A one-dimensional complex A₂B with contact forces

The real line holds two bosons A of mass 5 and charge −1 and one particle B of mass 1 and charge 6. H = Σpᵢ²/2mᵢ + Σgᵢⱼδ(xᵢ − xⱼ) over three pairs (ħ = 1), with the charges' products g(AA) = 1 and g(AB) = −6. Is A₂B stable, and where is the bottom E of its spectrum?

Decimal bounds, including those on the margin of stability, are rounded outwards (lower ones down, upper ones up). Percentages come from the printed bounds.

A pair of reduced mass μ has the cusp exp(−κ|x|), with κ = −μg: κ(AA) = −1 × 5/2 = −5/2 and κ(AB) = 6 × 5/6 = 5. So AB is bound at −½ × 5 × 6 = −15.

Hall–Post: the internal kinetic energy is the sum of the pairs' relative ones with weights (mᵢ + mⱼ)/11, and each weight divides that pair's energy. Dropping the AA repulsion leaves E ≥ −2 × 15/(6/11) = −55.

Barta: E is at least the least Hψ/ψ of any positive ψ. The product ψ of the three cusps cancels every δ, and decays in each gap at the rate a = Σκ of the pairs spanning it. With vᵢ = −∂ᵢ ln ψ/mᵢ, the two orderings up to reflection have
ordering | a | v | Hψ/ψ = −Σ½mv² | probability
AAB | 5/2, 10 | −1/2, −3/2, 10 | −5/8 − 45/8 − 50 = −225/4 | 1/3
ABA | 5/2, 5/2 | −1/2, 0, 1/2 | −5/8 − 5/8 = −5/4 | 2/3
The least value, in AAB, proves E ≥ −225/4 = −56.2500. The probabilities go as 1/Πa, halved for ABA with no separate mirror image, and averaging gives E ≤ −235/12 ≤ −19.5833.

The v need not be a gradient. Squaring ∂ᵢ + mᵢvᵢ proves E ≥ −max Σ½mv² whenever the separation speeds of two neighbours, before and after their exchange, add up to at least −2g: −2 for AA and 12 for AB. The optimum rounds to this, with v reversed and negated in mirror images.
ordering | v | Σ½mv²
AAB | −0.3, −1.3, 8 | 36.45
ABA | −2.7, 0, 2.7 | 36.45
In AAB, for instance, AA has 2 × (−1) = −2 and AB has 9.3 + 2.7 = 12 with ABA. Hence E ≥ −36.45.

For an upper bound, let the rate in a gap depend freely on the two groups that it separates: a = 6.8 for A–AB and 8.7 for B–A₂.
ordering | probability | v | Σ½mv² | contacts Σga
AAB | 0.6099 | −1.36, −0.38, 8.7 | 42.83 | 6.8 − 52.2 = −45.4
ABA | 0.3901 | −1.36, 0, 1.36 | 9.248 | −40.8 − 40.8 = −81.6
The unrounded entries give E ≤ −29.7943, and sums of 3, 8 and 24 such functions, with identical particles told apart and then symmetrized, give −30.9743, −31.3054 and −31.3544 (0.47 s).

Against E ≤ −31.3544, relative gaps are 75% for Hall–Post, 79% for Barta and 16% for the unrounded v, whose bound is −36.45 (4 ms). Dropping the AA repulsion lowers that to −38.641. Uncertified, the optimum's multipliers (and the trial state) give probability 0.771 (0.651) to AAB and 0.229 (0.349) to ABA, while ⟨δ⟩ is 1.16 (3.54) for AA and 6.17 (5.52) for AB.

Thresholds are −15 for A + AB and 0 for B + A₂. So A₂B is stable, by at least 16.3544 and at most 21.4500, against A + AB.